Density-matrix bounds for carbamic acid (CH₃NO₂) as the C–N bond stretches, (8e, 8o)

The model geometry is planar Cs, with these bond lengths in Å: C–N 1.35; C–O1 1.35; C–O2 1.20; N–H1 1.00; N–H2 1.00; O1–H3 0.97. Angles: O1–C–N 111°, O2–C–N 126°, H1–N–C 119°, H2–N–C 120°, H3–O1–C 109°. Dihedrals: O1–C–N–H1 180°, H3–O1–C–N 180°. From there C–N is set to r = 1.1, 1.35, 1.6, 2, 2.3, 2.7 and 3.4 Å, the pieces moving rigidly. At each point H is the Coulomb Hamiltonian of 8 electrons in the 8 natural orbitals of a ¹A′ CASSCF/cc-pVDZ solution, with 12 inner orbitals (10 a′, 2 a″) kept full. This finite model is defined by its integrals in double precision, and its lower bounds say nothing about the continuum.

Orbitals at 1.35 Å (Cs labels; main atomic weights):
1 (a′): σ(C–N); N 2p 33%, N 2s 21%, C 2p 19%
2 (a′): σ(N–H1); N 2p 54%, H1 1s 33%
3 (a′): σ(C–O2); O2 2p 59%, C 2p 27%
4 (a″): π(C–O2); O2 2p 74%, C 2p 23%
5 (a″): π*(C–N, C–O2); C 2p 54%, O2 2p 23%, non-valence 12%
6 (a′): σ*(C–O2); C 2s 36%, O2 2p 22%, C 2p 16%
7 (a′): σ*(N–H1); H1 1s 58%, N 2p 22%
8 (a′): σ*(C–N); C 2p 40%, N 2p 26%

E(r) is H's lowest singlet eigenvalue, in millihartree (mEh) from −243.845 hartree. The correlation energy will mean its depth below the restricted Hartree–Fock solution of H that is reached from Φ, the closed-shell determinant of these orbitals with most weight in that state. How do the lower bounds hold up along this path, and do MP2 or coupled cluster fall below them?

Energy bounds are rounded outwards (lower ones down, upper ones up), and MP2, CCSD and CCSD(T) energies towards E. The bounds' gaps, and the percentages that follow, come from the printed numbers.

⟨H⟩ is linear in the one- and two-electron density matrices (the moments), so its minimum under conditions that every state obeys is a lower bound, here certified in interval arithmetic. The minimizing moments are called the optimum. With annihilators a, occupations n = a†a and their total N, ⟨B†B⟩ ≥ 0 for any linear combination B of monomials aa (D), a†a† (Q) or a†a (G). For aaa (T1) or a†aa (T2), the three-electron terms cancel in ⟨B†B + BB†⟩ ≥ 0. The moments are spin-invariant, and obey the sum rules ⟨X(N − 8)⟩ = ⟨XS_z⟩ = 0 for X = 1 or a†a.

Full CI gives the trial state Ψ (¹A′), which is numerically exact, so the gaps below are the lower bounds' own slack.
r | natural occupations | weight of Φ | correlation energy | E ≤
1.1 Å | 1.99 1.98 1.98 1.97 0.03 0.02 0.02 0.01 | 0.97 | 86.1 | 10.716
1.35 Å | 1.99 1.98 1.98 1.96 0.04 0.02 0.02 0.01 | 0.96 | 99.0 | −99.839
1.6 Å | 1.98 1.98 1.97 1.95 0.05 0.03 0.02 0.02 | 0.95 | 112 | −70.176
2 Å | 1.98 1.98 1.95 1.91 0.10 0.05 0.02 0.02 | 0.91 | 133 | 16.569
2.3 Å | 1.98 1.97 1.95 1.80 0.21 0.05 0.02 0.02 | 0.86 | 155 | 65.348
2.7 Å | 1.98 1.97 1.95 1.56 0.45 0.05 0.02 0.02 | 0.74 | 194 | 100.856
3.4 Å | 1.98 1.97 1.95 1.21 0.80 0.05 0.02 0.02 | 0.57 | 265 | 118.272

Lower bounds, with each gap as a share of the correlation energy:
r | DQ | DQG | DQG+T1 | DQG+T1+T2
1.1 Å | −224 (273%) | 6.62 (4.8%) | 9.453 (1.5%) | 10.560 (0.18%)
1.35 Å | −379 (282%) | −104.78 (5.0%) | −101.273 (1.4%) | −100.029 (0.19%)
1.6 Å | −516 (398%) | −75.92 (5.1%) | −71.873 (1.5%) | −70.414 (0.21%)
2 Å | −819 (628%) | 9.66 (5.2%) | 14.20 (1.8%) | 16.237 (0.25%)
2.3 Å | −888 (615%) | 57.35 (5.2%) | 62.38 (1.9%) | 64.909 (0.28%)
2.7 Å | −925 (529%) | 92.23 (4.4%) | 97.83 (1.6%) | 100.355 (0.26%)
3.4 Å | −1014 (427%) | 110.29 (3.0%) | 115.81 (0.93%) | 117.791 (0.18%)
mean seconds | 0.4 | 0.7 | 1.4 | 9.8

Next is the DQG optimum, uncertified. An eigenvalue is the least value of a condition's mean square over B with coefficients of norm 1 (– if above −10⁻⁵).
r | DQG gap | largest difference from Ψ's occupations | T1 eigenvalue | T2 eigenvalue | gap closed by T1
1.1 Å | 4.096 | 0.0021 | −0.0031 | −0.0047 | 69%
1.35 Å | 4.941 | 0.0034 | −0.0040 | −0.0060 | 71%
1.6 Å | 5.744 | 0.0053 | −0.0059 | −0.0073 | 70%
2 Å | 6.909 | 0.0074 | −0.0072 | −0.0086 | 66%
2.3 Å | 7.998 | 0.0082 | −0.0078 | −0.011 | 63%
2.7 Å | 8.626 | 0.0089 | −0.0078 | −0.013 | 65%
3.4 Å | 7.982 | 0.013 | −0.0091 | −0.017 | 69%

At 1.35 Å, Ψ has the leading weights |22220000⟩ 0.957, |22202000⟩ 0.013, |22111100⟩ 0.0091 (digits are occupations of that point's natural orbitals, in order). The DQG optimum violates T1, for example on orbitals 1 [σ(C–N)], 4 [π(C–O2)] and 5 [π*(C–N, C–O2)]. For B = a₅↑a₄↑a₁↑ (braces are anticommutators), {B†, B} = n₁↑n₄↑n₅↑ + (1−n₁↑)(1−n₄↑)(1−n₅↑) = 1 − n₁↑ − n₄↑ − n₅↑ + n₁↑n₄↑ + n₁↑n₅↑ + n₄↑n₅↑ has the mean 0.0005 in Ψ, but −0.0006 in that optimum. Alone, this inequality gains next to nothing.

That optimum also violates T2, for example on orbitals 2 [σ(N–H1)], 4 [π(C–O2)], 5 [π*(C–N, C–O2)] and 7 [σ*(N–H1)]. Take B₁ = a†₂↓a₅↓a₂↑ and B₂ = a†₄↑a₇↑a₂↑.
rounded mean of | Ψ | DQG
{B₁†, B₁} = n₂↑(1−n₂↓)n₅↓ + (1−n₂↑)n₂↓(1−n₅↓) = n₂↓ − n₂↑n₂↓ + n₂↑n₅↓ − n₂↓n₅↓ | 0.0018 | 0.0004
{B₂†, B₂} = n₂↑(1−n₄↑)n₇↑ + (1−n₂↑)n₄↑(1−n₇↑) | 0.0011 | 0.0003
{B₁†, B₂} = −[n₂↑ + (1−n₂↑)]a†₄↑a†₅↓a₇↑a₂↓ = −a†₄↑a†₅↓a₇↑a₂↓ | 0.0000 | 0.0012
In the last column the cross term's size exceeds the Cauchy–Schwarz limit √(0.0004×0.0003) = 0.0003. For B = B₁ − B₂, ⟨B†B + BB†⟩ = 0.0004 + 0.0003 − 2×0.0012 = −0.0017, against 0.0029 in Ψ. Alone, this 2×2 block gains next to nothing.

At 2.7 Å, where the DQG gap is largest in mEh, Ψ has the leading weights |22220000⟩ 0.742, |22202000⟩ 0.206, |22020200⟩ 0.013. The DQG optimum violates T1, for example on orbitals 1 [σ(N–H1)], 4 [σ(C–N)] and 8 [σ*(N–H1)]. For B = a₈↓a₄↑a₁↑, {B†, B} = n₁↑n₄↑n₈↓ + (1−n₁↑)(1−n₄↑)(1−n₈↓) = 1 − n₁↑ − n₄↑ − n₈↓ + n₁↑n₄↑ + n₁↑n₈↓ + n₄↑n₈↓ has the rounded mean 0.000 in Ψ, but −0.002 in that optimum. Alone, this inequality gives E ≥ 92.34, closing 1.3% of the gap.

That optimum also violates T2, for example on orbitals 1 [σ(N–H1)], 5 [σ*(C–N)] and 8 [σ*(N–H1)]. For B = a†₅↓a₈↑a₁↓, {B†, B} = n₁↓(1−n₅↓)n₈↑ + (1−n₁↓)n₅↓(1−n₈↑) = n₅↓ − n₁↓n₅↓ + n₁↓n₈↑ − n₅↓n₈↑ has the mean 0.001 in Ψ, but −0.002 in that optimum. Alone, this inequality gives E ≥ 92.30, closing 0.8% of the gap.

At 3.4 Å, Ψ has the leading weights |22220000⟩ 0.572, |22202000⟩ 0.377, |22020200⟩ 0.0095. The DQG optimum violates T1, for example on orbitals 3 [π(C–O2)] and 6 [π*(C–O)]. For B = a₆↑a₃↓a₃↑, {B†, B} = n₃↑n₃↓n₆↑ + (1−n₃↑)(1−n₃↓)(1−n₆↑) = 1 − n₃↑ − n₃↓ − n₆↑ + n₃↑n₃↓ + n₃↑n₆↑ + n₃↓n₆↑ has the mean 0.001 in Ψ, but −0.003 in that optimum. Alone, this inequality, the better of two tried, gives E ≥ 110.48, closing 2.4% of the gap.

MP2, CCSD (iterated from the CISD amplitudes) and CCSD(T) are floating-point values for the same H, on the restricted Hartree–Fock solution that Φ relaxes to. A value below a lower bound is marked with the first rung that shows it. Unmarked values lie above E.
r | HOMO–LUMO gap (hartree) | MP2 | CCSD | CCSD(T)
1.1 Å | 1.08 | 26.9 | 11.02 | 10.870
1.35 Å | 0.99 | −80.1 | −99.37 | −99.63
1.6 Å | 0.94 | −46.4 | −69.51 | −69.90
2 Å | 0.71 | 49.6 | 17.85 | 16.99
2.3 Å | 0.51 | 108.7 | 68.1 | 65.96
2.7 Å | 0.36 | 162.5 | 107.0 | 101.26
3.4 Å | 0.22 | 196.0 | 129.3 | 114.9 < DQG+T1
CCSD(T) is below this H's exact energy at 3.4 Å, by at least 117.791 − 114.9 = 2.891 mEh (1.1% of the correlation energy).

One point's lower bound and another's upper bound enclose E(3.4 Å) − E(1.35 Å), which the trial energies put at 218.111.
conditions | at least | at most | width over that
DQG | 110.29 − (−99.839) = 210.129 | 118.272 − (−104.78) = 223.052 | 5.9%
DQG+T1 | 115.81 − (−99.839) = 215.649 | 118.272 − (−101.273) = 219.545 | 1.8%
DQG+T1+T2 | 117.791 − (−99.839) = 217.63 | 118.272 − (−100.029) = 218.301 | 0.31%
DQG proves that 1.35 Å is the lowest of these points in this orbital space, whereas DQ cannot rule out 1.1 Å, 1.6 Å, 2 Å, 2.3 Å, 2.7 Å or 3.4 Å.